Raising a lower bound a few operators at a time: the out-of-plane π electrons of the molecule C=NN=BC

The molecule C₂H₅BN₂ (SMILES C=NN=BC, with its heavy atoms numbered from the left). Bond lengths in Å: C1–N2 1.26; N3–B 1.25. We keep 4 electrons in 4 atom-centred combinations of RHF/6-31G orbitals, and freeze the other 32. They are 1 = p(C1), 2 = p(N2), 3 = p(N3), 4 = p(B).

Let a_p and b_p remove an up and a down electron from orbital p, and E_pq = a_p†a_q + b_p†b_q. Then H = Σ h_pq E_pq + ½ Σ (pq|rs) (E_pq E_rs − δ_qr E_ps) is defined by these rounded integrals, with h_pq = h_qp and (pq|rs) = (qp|rs) = (rs|pq). Any others are set to zero. That can drop small repulsion integrals. With that and the rounding, this H is only a model of the active space. Energies are in millihartree.
h11 = −1144, h22 = −1483, h33 = −1528, h44 = −845, h12 = −150, h13 = 2, h23 = −132, h24 = 17, h34 = −167
(11|11) = 608, (11|22) = 351, (11|33) = 221, (11|44) = 148, (22|22) = 755, (22|33) = 356, (22|44) = 194, (33|33) = 751, (33|44) = 342, (44|44) = 503
(12|12) = 5, (23|23) = 3, (34|34) = 6
(11|12) = −9, (11|13) = 3, (11|14) = 2, (11|23) = −3, (22|12) = −17, (22|13) = 2, (22|23) = −8, (22|24) = 2, (22|34) = −4, (33|12) = −4, (33|13) = 2, (33|23) = −8, (33|34) = −16, (44|23) = −4

E₀ is the lowest energy of this finite-basis H for 4 electrons with total spin 0. ⟨H⟩ is linear in the moments γ_pq = ⟨E_pq⟩ and Γ(pq|rs) = ⟨E_pq E_rs⟩ − δ_qr γ_ps, the spin-free one- and two-electron reduced density matrices (RDMs). As H is real, we can take the state to be real, with γ_pq = γ_qp and Γ(pq|rs) = Γ(rs|pq) = Γ(qp|sr). Minimizing ⟨H⟩ over all values of the moments that meet a chosen set of necessary conditions is a semidefinite program, and gives a lower bound (the variational 2-RDM method, or bootstrap).

Our operators are the excitations E_pq, the triplet excitations M_pq = √6 b_p†a_q, the singlet pairs S_pq = b_q a_p + b_p a_q, the triplet pairs T_pq = √6 a_q a_p, the hole pairs S† and T†, and c_p = √2 a_p and c†. The square roots only clear fractions. Averaging a state over all directions of its spin leaves γ and Γ unchanged, so we always do so, for trial states too. Then γ and Γ determine the averages of our operators' products. Normal ordering gives
⟨E_pq†E_rs⟩ = δ_pr γ_qs + Γ(qp|rs)
⟨M_pq†M_rs⟩ = 3δ_pr γ_qs − Γ(qp|rs) − 2Γ(qs|rp)
⟨S_pq†S_rs⟩ = Γ(pr|qs) + Γ(ps|qr)
⟨T_pq†T_rs⟩ = Γ(pr|qs) − Γ(ps|qr)
For holes, add 2δ_pq w_rs + 2δ_rs w_pq − δ_ps w_rq − δ_rq w_ps to each Γ(pq|rs), where w = δ − γ.

The N-representability conditions that we impose are:
- Sum rules, two for the number of electrons and one for the total spin: Σ γ_pp = 4, Σ_r Γ(pq|rr) = 3γ_pq and Σ_r Γ(pr|rq) = 0.
- Box bounds: 0 ≤ γ_pp ≤ 2, 0 ≤ Γ(pp|qq) ≤ 4, and any other γ is within ±1 and Γ within ±2.
- ⟨A†A⟩ ≥ 0 for each single operator A above.
- The square O†O has ⟨O†O⟩ ≥ 0 for every real combination O of the operators in a chosen basis, so that their moment matrix ⟨A†B⟩ is positive semidefinite. It has a block for each type of operator, and the constant 1 counts as type E. Complete blocks give the P (S, T), Q (S†, T†) and G (E, M) conditions.

This H is small enough to diagonalize, so we do that first. To make a trial state, we take the main kets of the exact lowest state, and optimize and round their amplitudes. This trial state, which we don't normalize, gives an upper bound. In its kets, pq creates the singlet pair a_p†b_q† + a_q†b_p†, and pp creates a_p†b_p†.
ψ = 100|12 33⟩ + 65|12 34⟩ + 64|22 33⟩ + 63|11 33⟩ + 52|22 34⟩ + 37|11 34⟩ − 32|13 22⟩ + 25|12 44⟩ + 24|11 23⟩ + 21|22 44⟩ − 20|14 22⟩ − 19|14 33⟩ − 14|24 33⟩ + 12|11 24⟩ + 12|11 44⟩ − 11|14 23⟩ + 7|13 44⟩ + 7|23 44⟩ + 5|11 22⟩
Its energy is U ≈ −3956.646, and its correlation energy, counted from the determinant of its most occupied natural orbitals, is 48. The orbitals hold 0.97, 1.08, 1.41 and 0.54 electrons. By the gap we mean U minus the lower bound, and by a gain or loss a rise or fall of the lower bound. We also solve with complete blocks beforehand, and use that bound and E₀ to judge our progress and decide when to stop.

We start from an empty basis, and add 36 operators by a quick search that, after each solve, takes the candidate with the highest estimated gain per operator. That gives this basis:
Complete blocks: c, c†
Block E: all but the constant, E23, E24, E32, E41 and E42
Block M: M11, M13, M14
Block S: all but S13, S14 and S44
Block S†: S33†, S34†, S44†
Block T: T24, T34
Block T†: T24†, T34†
The bound is then −3993.7.

At each step we look for single operators or small groups that would rule out the current minimizer, and shortlist them, mainly by cheap estimates that use ψ. We try each candidate by solving again, and keep the one that raises the bound most per operator. Those that we show or work through are picked afterwards: the winner, and a sample that favours large gains and violations. Choices are made before rounding, and ties or very near ties are broken arbitrarily. Gains, losses and computed bounds follow from the rounded gaps, so a very small gain or loss shows as zero. Moments, matrix entries, weights and other diagnostics are each rounded from unrounded values, so they can disagree in the last digits, or show as zero when small. Numbers are computed in floating point unless they are called proved. Proved bounds are rounded outwards, and the windows between them come from the printed numbers, as do percentages. By the minimizer we mean the optimal moments, taken near their analytic centre if they aren't unique.

In tables, O combines the new operators, and perhaps some already in the basis, so that its square has a negative average at the minimizer.

Steps 1 and 2, showing only what we keep:
step | gap | add | O | ⟨O†O⟩ | in ψ | gain
1 | 37.1 | S44 | S44 + 0.8 S24 | −0.62 | 0.27 | 8.1
2 | 28.96 | S23† | S34† − 0.8 S23† + 0.6 S44† | −0.95 | 0.089 | 7.63

The dual solution is a certificate: it writes ⟨H⟩ as the bound plus nonnegative terms, such as weighted squares. A term's slack is its value in ψ, so the slacks add up to the gap and show where the bound, or ψ, falls short. In a tight certificate, an operator's square can therefore have a large weight only if the operator nearly annihilates ψ. A certificate's split into squares isn't unique, so squares that we quote in different places can come from different splits.

Step 3. The gap is 21.33. We try 32 candidates, and show 13.
Slack in each block or other part of the certificate, leaving out any that rounds to zero: E 12.6, S 4.1, S† 2.1, T 0.8, T† 1.3, c 0.4.
(a) The minimizer has Γ(23|23) = −0.32 (0.03 in ψ; coefficient 3 in ⟨H⟩, counting every term with this moment) and Γ(23|24) = −0.30 (−0.01 in ψ; coefficient 0 in ⟨H⟩). For A = S22†, B = S33† and C = S34†,
⟨A†A⟩ = 4 − 4γ22 + 2Γ(22|22) = 0.38
⟨A†B⟩ = 2Γ(23|23) = −0.64, ⟨B†B⟩ = 4 − 4γ33 + 2Γ(33|33) = 0.16
⟨A†C⟩ = 2Γ(23|24) = −0.60, ⟨B†C⟩ = −2γ34 + 2Γ(33|34) = −0.36, ⟨C†C⟩ = 2 − γ33 − γ44 + Γ(33|44) + Γ(34|43) = 0.95
So O = A + B + 0.6C has ⟨O†O⟩ = −1.6, against 0.67 in ψ.
Adding S22† gains 1.37.
(b) The minimizer has Γ(23|23) = −0.32 (0.03 in ψ; coefficient 3 in ⟨H⟩) and Γ(13|23) = −0.35 (−0.02 in ψ; coefficient 0 in ⟨H⟩). For A = S33†, B = S22† and C = S12†,
⟨A†A⟩ = 4 − 4γ33 + 2Γ(33|33) = 0.16
⟨A†B⟩ = 2Γ(23|23) = −0.64, ⟨B†B⟩ = 4 − 4γ22 + 2Γ(22|22) = 0.38
⟨A†C⟩ = 2Γ(13|23) = −0.70, ⟨B†C⟩ = −2γ12 + 2Γ(12|22) = −0.81, ⟨C†C⟩ = 2 − γ11 − γ22 + Γ(11|22) + Γ(12|21) = 1.27
So O = A + 0.9B + 0.7C has ⟨O†O⟩ = −2.1, against 0.33 in ψ.
Adding S12† and S22† gains 8.53, and separately they gain 1.93 and 1.37.
Gains from other candidates: E23 → 1.75; E32 → 2.56; E41 → 2.52; M12 → 2.07; M23 and M32 → 0.25; M23, M32 and M42 → 1.06; S14 → 0.57; S12† → 1.93; T12† → 0.00; T13† → 0.00; T23† → 0.65.
We keep S12† and S22†. To see why S22† and S12† go together, note that S22†|11 33⟩ = −S12†|12 33⟩. These kets have amplitudes 63 and 100 in ψ, so they cancel in S22† + 0.63 S12†. Its square averages to 0.042 in ψ, against 0.48 for S22† alone. The new certificate has S12† in the square of S22† + 0.59 S12† + 0.16 S34† + 0.14 S44† + …, with weight 47, and its cross terms with S12† supply −111 of the coefficient −300 of γ12 in ⟨H⟩.

Step 4. The gap is 12.80. We try 30 candidates, and show 9.
Slack by part: E 6.0, S 2.8, S† 2.5, T 0.5, T† 0.7, c 0.3.
Terms with most slack, taking at most one from each block: the square of E31 − 0.91 E11 + 0.4 E33 − 0.25 E14 + … with weight 17 has 3.8; the square of S33† + 0.9 S34† + 0.86 S22† + 0.51 S12† + … with weight 32 has 1.6; the square of S34 − 0.88 S33 + 0.83 S24 + 0.22 S22 + … with weight 22 has 1.2.
The minimizer has Γ(12|32) = 0 (0.12 in ψ; coefficient 0 in ⟨H⟩). For A = S22†, B = S13† and C = S12†,
⟨A†A⟩ = 4 − 4γ22 + 2Γ(22|22) = 0.45
⟨A†B⟩ = 2Γ(12|32) = 0, ⟨B†B⟩ = 2 − γ11 − γ33 + Γ(11|33) + Γ(13|31) = 0.19
⟨A†C⟩ = −2γ12 + 2Γ(12|22) = −0.76, ⟨B†C⟩ = −γ23 + Γ(11|23) + Γ(12|31) = −0.38, ⟨C†C⟩ = 2 − γ11 − γ22 + Γ(11|22) + Γ(12|21) = 1.28
So O = A + 0.9B + 0.8C has ⟨O†O⟩ = −0.34, against 0.37 in ψ.
Adding S13† gains 0.20. The new minimizer satisfies this square mainly by moving Γ(12|32) from 0 to 0.12.
Other candidates:
add | O | ⟨O†O⟩ | in ψ | gain
E41 | E31 − 0.5 E11 + 0.4 E33 + 0.4 E41 + 0.2 E43 | −0.12 | 0.055 | 3.70
M12 | M12 − 0.8 M14 − 0.7 M11 | −0.41 | 0.086 | 0.75
M23 | M14 + 0.7 M23 | −0.90 | 0.20 | 0.00
M24 | M13 + M24 − 0.9 M14 − 0.3 M11 | −0.24 | 0.46 | 0.00
S13 | S24 − 0.8 S13 | −0.90 | 0.17 | 0.09
S24† | S22† + 0.6 S12† − 0.5 S24† | −0.17 | 0.048 | 0.87
T12 | T34 + 0.6 T12 − 0.5 T24 | −0.11 | 0.016 | 0.00
T12† | T34† + 0.8 T12† + 0.4 T24† | −0.14 | 0.025 | 0.00
We keep E41, which moves an electron from p(C1) to p(B).

Step 5. The gap is 9.10. We try 26 candidates, and show 9.
Slack by part: E 4.0, S 1.9, S† 1.7, T 0.4, T† 0.6, c 0.5.
The minimizer has Γ(14|42) = −0.43 (−0.22 in ψ; coefficient 0 in ⟨H⟩), Γ(13|42) = 0 (−0.32 in ψ; coefficient 0 in ⟨H⟩), Γ(24|42) = −0.46 (−0.35 in ψ; coefficient 0 in ⟨H⟩), γ33 = 1.39, γ34 = 0.79, γ44 = 0.55, Γ(13|31) = −0.79, Γ(13|41) = −0.26 and Γ(14|41) = −0.01. For O = E24 + 0.9 E14 − 0.5 E13,
⟨O†O⟩ = [γ44 + Γ(24|42)] + 0.81[γ44 + Γ(14|41)] + 0.25[γ33 + Γ(13|31)] + 1.8Γ(14|42) − Γ(13|42) − 0.9[γ34 + Γ(13|41)] = 0.09 + 0.44 + 0.15 − 0.77 + 0.00 − 0.48 = −0.57, against 0.18 in ψ.
Adding E24 gains 1.25.
Other candidates:
add | O | ⟨O†O⟩ | in ψ | gain
E23 | E13 − E14 + 0.5 E23 − 0.3 E11 | −0.25 | 0.052 | 0.52
E32 | E31 − 0.7 E32 + 0.3 E33 | −0.29 | 0.054 | 1.01
M23 | M14 + 0.7 M23 | −0.84 | 0.20 | 0.00
S13 | S24 − 0.8 S13 | −0.85 | 0.17 | 0.01
S13† | S13† + S22† + 0.8 S34† + 0.7 S12† + 0.6 S44† | −0.42 | 0.21 | 0.18
S24† | S22† + 0.6 S12† − 0.5 S24† | −0.15 | 0.048 | 0.95
T23 | T34 − 0.9 T24 + 0.5 T23 | −0.23 | 0.054 | 0.79
T23† | T34† + 0.9 T23† + 0.7 T24† | −0.71 | 0.069 | 0.92
We keep E24, which moves an electron from p(B) to p(N2). The new certificate has E24 in the square of E34 + 0.91 E44 − 0.9 E33 + 0.65 E24 + …, with weight 6.9.

Step 6. The gap is 7.85. We try 26 candidates, and show 9.
(a) The minimizer has Γ(13|42) = −0.01 (−0.32 in ψ; coefficient 0 in ⟨H⟩), Γ(12|42) = −0.18 (0.00 in ψ; coefficient 0 in ⟨H⟩), Γ(11|44) = 0.50, Γ(12|43) = 0.72, Γ(14|41) = −0.05, Γ(22|22) = 0.39, Γ(22|23) = 0.21, Γ(22|33) = 1.44 and Γ(23|32) = −0.52. For O = S14 − 0.8 S23 + 0.6 S22,
⟨O†O⟩ = [Γ(11|44) + Γ(14|41)] + 0.64[Γ(22|33) + Γ(23|32)] + 0.72Γ(22|22) − 1.6[Γ(12|43) + Γ(13|42)] + 2.4Γ(12|42) − 1.92Γ(22|23) = 0.45 + 0.59 + 0.28 − 1.14 − 0.43 − 0.40 = −0.65, against 0.26 in ψ.
Adding S14 gains 0.63.
(b) The minimizer has Γ(14|32) = 0 (−0.46 in ψ; coefficient 0 in ⟨H⟩), Γ(11|33) = 1.37, Γ(12|34) = 0.86, Γ(13|31) = −0.76, Γ(22|44) = 0.61 and Γ(24|42) = −0.42. For O = S24 − 0.8 S13,
⟨O†O⟩ = [Γ(22|44) + Γ(24|42)] + 0.64[Γ(11|33) + Γ(13|31)] − 1.6[Γ(12|34) + Γ(14|32)] = 0.19 + 0.39 − 1.38 = −0.80, against 0.17 in ψ.
Adding S13 gains 0.80.
(c) The minimizer has Γ(14|43) = −0.233 (−0.18 in ψ; coefficient 0 in ⟨H⟩), Γ(34|43) = 0.427 (0.412 in ψ; coefficient 6 in ⟨H⟩), Γ(13|44) = 0.016 and Γ(33|44) = 0.503. For O = T34 − 0.4 T14,
⟨O†O⟩ = [Γ(33|44) − Γ(34|43)] + 0.16[Γ(11|44) − Γ(14|41)] − 0.8[Γ(13|44) − Γ(14|43)] = 0.076 + 0.088 − 0.199 = −0.035, against 0.021 in ψ.
Adding T14 gains 0.88.
Gains from other candidates: E42 → 0.45; M12 and M34 → 0.77; S13† → 0.74; S14† → 0.42; T13 → 0.00; T13† and T14† → 0.23.
We keep T14, which takes a triplet pair from p(C1) and p(B).

Step 7. The gap is 6.97. We try 23 candidates, and show 7.
Terms with most slack: the square of E31 − 0.82 E14 + 0.55 E13 + 0.53 E33 + … with weight 34 has 2.3; the square of S33† + 0.97 S34† + 0.45 S44† + 0.21 S22† + … with weight 41 has 0.7.
The minimizer has Γ(23|44) = 0.20 (0.16 in ψ; coefficient −8 in ⟨H⟩) and Γ(12|43) = 0.73 (0.66 in ψ; coefficient 0 in ⟨H⟩). For A = T34, B = T24, C = T23 and D = T14,
⟨A†A⟩ = Γ(33|44) − Γ(34|43) = 0.086
⟨A†B⟩ = Γ(23|44) − Γ(24|43) = 0.293, ⟨B†B⟩ = Γ(22|44) − Γ(24|42) = 1.006
⟨A†C⟩ = Γ(23|34) − Γ(24|33) = 0.362, ⟨B†C⟩ = Γ(22|34) − Γ(23|42) = 1.365, ⟨C†C⟩ = Γ(22|33) − Γ(23|32) = 1.966
⟨A†D⟩ = Γ(13|44) − Γ(14|43) = 0.197, ⟨B†D⟩ = Γ(12|44) − Γ(14|42) = 0.633, ⟨C†D⟩ = Γ(12|43) − Γ(13|42) = 0.999, ⟨D†D⟩ = Γ(11|44) − Γ(14|41) = 0.57
So O = A − 0.8B + 0.7C − 0.6D has ⟨O†O⟩ = −0.060, against 0.13 in ψ.
Adding T23 gains 0.18.
Other candidates:
add | O | ⟨O†O⟩ | in ψ | gain
E32 | E31 − 0.6 E32 + 0.4 E41 + 0.3 E33 | −0.13 | 0.090 | 0.44
E42 | E31 + 0.5 E42 + 0.3 E21 − 0.16 E43 | −0.018 | 0.049 | 0.13
M12 | M12 − 0.7 M11 − 0.4 M13 | −0.084 | 0.027 | 0.29
S13 | S24 − 0.8 S13 | −0.80 | 0.17 | 0.22
S11† | S11† + S12† + 0.6 S22† | −0.045 | 0.0091 | 0.28
S13† | S22† + 0.9 S13† + 0.6 S12† + 0.6 S23† | −0.39 | 0.11 | 0.51
We keep S13†, which puts a singlet pair into p(C1) and p(N3).

Step 8. The gap is 6.46. We try 23 candidates, and show 9.
(a) The minimizer has Γ(24|42) = −0.416 (−0.35 in ψ; coefficient 0 in ⟨H⟩), Γ(14|42) = −0.194 (−0.223 in ψ; coefficient 0 in ⟨H⟩), Γ(11|44) = 0.498, Γ(12|44) = 0.453, Γ(13|43) = −0.052, Γ(14|41) = −0.061, Γ(22|44) = 0.597, Γ(23|43) = 0.114 and Γ(33|33) = 0.87. For O = S24 − 0.6 S14 − 0.2 S33,
⟨O†O⟩ = [Γ(22|44) + Γ(24|42)] + 0.36[Γ(11|44) + Γ(14|41)] + 0.08Γ(33|33) − 1.2[Γ(12|44) + Γ(14|42)] − 0.8Γ(23|43) + 0.48Γ(13|43) = 0.1810 + 0.1573 + 0.0696 − 0.3108 − 0.0912 − 0.0250 = −0.0191, against 0.041 in ψ.
Adding S14 gains 0.19.
(b) The minimizer has Γ(14|32) = 0 (−0.46 in ψ; coefficient 0 in ⟨H⟩). For A = S13† and B = S24†,
⟨A†A⟩ = 2 − γ11 − γ33 + Γ(11|33) + Γ(13|31) = 0.24
⟨A†B⟩ = Γ(12|34) + Γ(14|32) = 0.81, ⟨B†B⟩ = 2 − γ22 − γ44 + Γ(22|44) + Γ(24|42) = 0.55
So O = A − 0.8B has ⟨O†O⟩ = −0.70, against 0.19 in ψ.
Adding S24† gains 0.12.
(c) The minimizer has γ11 = 0.977 (0.967 in ψ) and Γ(12|12) = 0.244 (0.254 in ψ; coefficient 5 in ⟨H⟩). For A = S11†, B = S12† and C = S22†,
⟨A†A⟩ = 4 − 4γ11 + 2Γ(11|11) = 0.626
⟨A†B⟩ = −2γ12 + 2Γ(11|12) = −0.903, ⟨B†B⟩ = 2 − γ11 − γ22 + Γ(11|22) + Γ(12|21) = 1.295
⟨A†C⟩ = 2Γ(12|12) = 0.488, ⟨B†C⟩ = −2γ12 + 2Γ(12|22) = −0.756, ⟨C†C⟩ = 4 − 4γ22 + 2Γ(22|22) = 0.48
So O = A + B + 0.5C has ⟨O†O⟩ = −0.033, against 0.0064 in ψ.
Adding S11† gains 0.29.
Gains from other candidates: E23 → 0.20; E32 → 0.16; E42 → 0.12; M12 → 0.12; S13 → 0.09; T13† and T14† → 0.01.
We keep S11†, which puts a singlet pair into p(C1). Note that S11†|22 34⟩ = −S12†|12 34⟩. These kets have amplitudes 52 and 65 in ψ, so they cancel in S11† + 0.8 S12†. Its square averages to 0.031 in ψ, against 0.65 for S11† alone. The new certificate has S11† in the square of S11† + 0.92 S12† + 0.83 S13† − 0.69 S33† + …, with weight 7.3.

Step 9. The gap is 6.17. We try 29 candidates, and show 6.
Gains from some candidates: E23 → 0.11; M12 and M34 → 0.09; S13 → 0.07; S14 → 0.11; T13† → 0.00; T13† and T14† → 0.01.
A larger group can help where its members can't. So when progress is slow, we may also add many of a block's operators at once, and repeatedly drop those that the certificate needs least. Of the groups along the way that are small enough for one step (never over 14) and keep over 15% of the gain that the pruning starts with, we take the one that gains most per operator. Blocks that are hardly violated or lack fewer than four operators are left out. A dash means that the operators added gain too little to be worth pruning, or that pruning left no such group.
block | lowest eigenvalue if complete | missing operators | gain from all | group left by pruning | its gain | per operator
E | −0.28 | 4 | 0.54 | 1, E23, E32 | 0.48 | 0.16
M | −1.0 | 13 | 2.24 | M32, M33, M34 | 0.75 | 0.25
T† | −0.21 | 4 | 0.30 | T12†, T13†, T14†, T23† | 0.30 | 0.075
We keep M32, M33 and M34.

Step 10. The gap is 5.42. We try 30 candidates, and show 7.
Slack by part: E 2.5, M 0.4, S 1.2, S† 0.5, T 0.4, T† 0.4.
Gains from some candidates: E32 → 0.15; M21 → 0.00; S14 → 0.13; S24† → 0.18; T12 → 0.13; T12 and T13 → 0.29; T13 and T23 → 0.06.
We again try pruning whole blocks.
block | lowest eigenvalue if complete | missing operators | gain from all | group left by pruning | its gain | per operator
E | −0.28 | 4 | 1.15 | 1, E23, E32 | 1.08 | 0.36
M | −1.0 | 10 | 1.49 | M12, M21, M22, M23, M31, M41, M42 | 1.25 | 0.18
T† | −0.20 | 4 | 0.44 | – | – | –
We keep the constant, E23 and E32.

Step 11. The gap is 4.34. We try 27 candidates, and show 7.
Terms with most slack: the square of E31 − 0.84 E44 − 0.48 E34 + 1.04 + … with weight 34 has 1.1; the square of M34 − 0.37 M33 + 0.15 M32 + 0.06 M11 + … with weight 85 has 0.6; the square of S22 − 0.93 S12 + 0.44 S11 + 0.31 S34 + … with weight 32 has 0.5.
(a) The minimizer has Γ(12|34) = 0.85 (0.77 in ψ; coefficient 0 in ⟨H⟩) and Γ(13|31) = −0.735 (−0.701 in ψ; coefficient 0 in ⟨H⟩). For A = S13†, B = S24† and C = S12†,
⟨A†A⟩ = 2 − γ11 − γ33 + Γ(11|33) + Γ(13|31) = 0.260
⟨A†B⟩ = Γ(12|34) + Γ(14|32) = 0.334, ⟨B†B⟩ = 2 − γ22 − γ44 + Γ(22|44) + Γ(24|42) = 0.59
⟨A†C⟩ = −γ23 + Γ(11|23) + Γ(12|31) = −0.296, ⟨B†C⟩ = −γ14 + Γ(12|24) + Γ(14|22) = 0.14, ⟨C†C⟩ = 2 − γ11 − γ22 + Γ(11|22) + Γ(12|21) = 1.31
So O = A − 0.6B + 0.3C has ⟨O†O⟩ = −0.039, against 0.046 in ψ.
Adding S24† gains 0.27.
(b) The minimizer has Γ(12|34) = 0.85 (0.77 in ψ; coefficient 0 in ⟨H⟩) and Γ(24|42) = −0.38 (−0.35 in ψ; coefficient 0 in ⟨H⟩). For A = S24, B = S13, C = S34 and D = S12,
⟨A†A⟩ = Γ(22|44) + Γ(24|42) = 0.215
⟨A†B⟩ = Γ(12|34) + Γ(14|32) = 0.334, ⟨B†B⟩ = Γ(11|33) + Γ(13|31) = 0.64
⟨A†C⟩ = Γ(23|44) + Γ(24|43) = 0.075, ⟨B†C⟩ = Γ(13|34) + Γ(14|33) = −0.31, ⟨C†C⟩ = Γ(33|44) + Γ(34|43) = 0.91
⟨A†D⟩ = Γ(12|24) + Γ(14|22) = −0.14, ⟨B†D⟩ = Γ(11|23) + Γ(12|31) = 0.03, ⟨C†D⟩ = Γ(13|24) + Γ(14|23) = −0.01, ⟨D†D⟩ = Γ(11|22) + Γ(12|21) = 1.36
So O = A − 0.6B − 0.3C + 0.1D has ⟨O†O⟩ = −0.048, against 0.032 in ψ.
Adding S13 gains 0.37.
Gains from other candidates: E42 → 0.07; M12 → 0.25; M24 → 0.07; M41 → 0.07; T12 → 0.29.
We keep S13, which takes a singlet pair from p(C1) and p(N3). The new certificate has S13 in the square of S12 − 0.83 S11 − 0.68 S22 − 0.42 S13 + 0.18 S23 + …, with weight 15, and its cross terms with S13 supply −2.2 of the coefficient −8 of Γ(12|33) in ⟨H⟩.

Step 12. The gap is 3.97. We try 26 candidates, and show 6.
Slack by part: E 2.17, M 0.61, S 0.54, S† 0.18, T 0.28, T† 0.19.
add | O | ⟨O†O⟩ | in ψ | gain
M12 | M12 + 0.9 M34 − 0.6 M11 − 0.4 M13 − 0.3 M33 | −0.10 | 0.046 | 0.28
S14 | S14 − S34 + 0.8 S11 + 0.7 S33 − 0.5 S13 − 0.5 S22 | −0.036 | 0.019 | 0.29
S24† | S13† − 0.8 S24† + 0.5 S33† + 0.3 S12† | −0.027 | 0.040 | 0.14
T12 | T12 + T34 − 0.6 T14 − 0.3 T24 | −0.044 | 0.015 | 0.13
T23 | T34 − 0.2 T14 − 0.1 T23 | −0.0017 | 0.0078 | 0.03
T12† | T34† + 0.4 T12† + 0.4 T24† | −0.0038 | 0.011 | 0.01
We keep S14, which takes a singlet pair from p(C1) and p(B). The operator S14 − 0.6 S13 takes an electron from the antibonding combination of p(B) and p(N3), φ4 − 0.6φ3 (where φ_p is orbital p), which holds only 0.05 electrons. So its square averages to only 0.062 in ψ, against 0.36 for S14 alone. The new certificate has S14 in the square of S34 − 0.64 S33 − 0.5 S14 + 0.34 S13 + …, with weight 27.

Step 13. The gap is 3.68. We try 24 candidates, and show 9.
(a) The minimizer has γ23 = 0.318 (0.304 in ψ; coefficient −264 in ⟨H⟩) and γ44 = 0.5452 (0.5422 in ψ). For A = T34†, B = T24† and C = T13†,
⟨A†A⟩ = 6 − 3γ33 − 3γ44 + Γ(33|44) − Γ(34|43) = 0.22929
⟨A†B⟩ = −3γ23 + Γ(23|44) − Γ(24|43) = −0.6936, ⟨B†B⟩ = 6 − 3γ22 − 3γ44 + Γ(22|44) − Γ(24|42) = 2.098
⟨A†C⟩ = 3γ14 + Γ(13|34) − Γ(14|33) = −0.4444, ⟨B†C⟩ = Γ(12|34) − Γ(14|32) = 1.309, ⟨C†C⟩ = 6 − 3γ11 − 3γ33 + Γ(11|33) − Γ(13|31) = 0.97
So O = A + 0.28B + 0.07C has ⟨O†O⟩ = −0.00079, against 0.0043 in ψ.
Adding T13† gains 0.01.
(b) The minimizer has Γ(14|32) = −0.51 (−0.46 in ψ; coefficient 0 in ⟨H⟩). For A = M34, B = M21, C = M11 and D = M33,
⟨A†A⟩ = 3γ44 − 2Γ(33|44) − Γ(34|43) = 0.229
⟨A†B⟩ = −Γ(12|34) − 2Γ(14|32) = 0.219, ⟨B†B⟩ = 3γ11 − 2Γ(11|22) − Γ(12|21) = 0.767
⟨A†C⟩ = −Γ(11|34) − 2Γ(13|41) = −0.157, ⟨B†C⟩ = −3Γ(11|12) = −1.212, ⟨C†C⟩ = 3γ11 − 3Γ(11|11) = 2.12
⟨A†D⟩ = 3γ34 − 3Γ(33|34) = 0.541, ⟨B†D⟩ = −Γ(12|33) − 2Γ(13|32) = 0.099, ⟨C†D⟩ = −Γ(11|33) − 2Γ(13|31) = 0.08, ⟨D†D⟩ = 3γ33 − 3Γ(33|33) = 1.54
So O = A − 0.8B − 0.3C − 0.3D has ⟨O†O⟩ = −0.051, against 0.031 in ψ.
Adding M21 gains 0.19.
Gains from other candidates: E42 → 0.08; M12 → 0.30; S14† → 0.04; T12 → 0.09; T23 → 0.06; T14† → 0.03; T23† → 0.07.
We keep M12, which moves an electron from p(N2) to p(C1) and flips its spin. Note that M12|22 34⟩ = M11|12 34⟩. These kets have amplitudes 52 and 65 in ψ, so they cancel in M12 − 0.8 M11. Its square averages to 0.27 in ψ, against 1.1 for M12 alone. The new certificate has M12 in the square of M12 − 0.71 M11 − 0.27 M14 − 0.19 M13 + …, with weight 25, and its cross terms with M12 supply −108 of the coefficient −300 of γ12 in ⟨H⟩.

With 18 operators added, the bound is −3960.03 and the gap is 3.38. We stop here to keep the program small.

Gains from completing one block: E → 0.04; M → 1.15; S† → 0.22; T → 0.46; T† → 0.46.
Completing every block, which gives all of P, Q and G, would leave a gap of 1.816. Adding the T1 and T2 conditions as well, ⟨O†O + OO†⟩ ≥ 0 for every cubic O, would leave 0.112.

Every eigenstate is also stationary, with ⟨[H, E_pq]⟩ = 0, which is linear in the same moments.
This is what the most violated of these conditions would have gained at step 2, where the gap was 28.96 and our choice gained 7.63:
condition | value at the minimizer | gain
⟨[H, E12]⟩ = 0 | −4.8 | 0.00
⟨[H, E14]⟩ = 0 | 106 | 1.78
⟨[H, E23]⟩ = 0 | −153 | 0.44
⟨[H, E24]⟩ = 0 | −87 | 0.14
⟨[H, E34]⟩ = 0 | 5.4 | 0.02
Imposing them for all p and q gains 1.96 at that step, 0.01 with the final basis, and 0.000 with complete blocks.

A cheaper search takes the candidate with the highest score per operator at each step, without trying the others. Let −v be the lowest eigenvalue that the candidate's block would have at the minimizer, and s the average in ψ of that eigenvector's square. To offset the factors √6, we divide the violations in blocks M, T and T† by 3 before comparing them. From the same start, each score picks up to 15 operators, and stops sooner if it finds no candidate that fits. These are its picks, and the gap after each:
By the violation v: S13 → 36.9; S14 → 34.2; S44 → 19.29; E24 → 17.66; S12† and S22† → 14.63; S23† → 10.59; E41 → 6.65; S24† → 6.45; S11† → 6.19; M21 and M34 → 6.00; E23 → 5.48; M33 → 4.77; S13† → 4.37.
By the relative violation v/(v + s): S13 → 36.9; T12 → 36.9; T23† → 36.9; M12 → 34.1; S23† → 34.0; S44 → 18.75; E32 → 15.40; E23 → 10.16; M34 → 10.16; S14 → 8.05; S14† → 7.84; T14 → 6.91; E42 → 5.91; M44 → 5.70; S13† → 5.62.
By their product v²/(v + s): S13 → 36.9; S14 → 34.2; S44 → 19.29; S11† and S12† → 18.90; E24 → 16.82; S22† → 14.19; S23† → 9.57; S24† → 8.78; E41 → 6.19; M21, M34 and M44 → 5.90; E23 → 4.86; S13† → 4.21.
The search above, which also added many operators at once and pruned them, left 4.34 after 15 operators.

The sum-of-squares certificate for the conditions that we chose, rounded to rational numbers and verified in exact arithmetic, proves E₀ ≥ −3960.03. These are some of its main squares:
weight | operator | slack
428 | E33 + 0.71 E44 + 0.4 E22 − 2.11 + … | 0.43
170 | E22 − 0.33 E21 − 0.29 E23 − 1.06 + … | 0.29
83 | E44 + 0.65 E34 − 0.34 E31 − 0.95 + … | 0.70
63 | S34 − 0.69 S33 − 0.22 S44 + 0.2 S23 + … | 0.16
45 | S11 − 0.78 S12 + 0.32 S22 + 0.24 S14 + … | 0.22
25 | M12 − 0.71 M11 − 0.26 M14 − 0.19 M13 + … | 0.20
The sum E33 + E44 counts the electrons in p(N3) and p(B) together, and that number fluctuates much less than its parts: its variance is 0.087 in ψ, against 0.33 for E33 alone.

With the trial state, we have proved −3960.03 ≤ E₀ ≤ −3956.64, a window of 3.39, or 7.1% of ψ's correlation energy. Our earlier diagonalization gave E₀ ≈ −3956.76, so the lower bound is off by 3.27 and the upper by 0.12.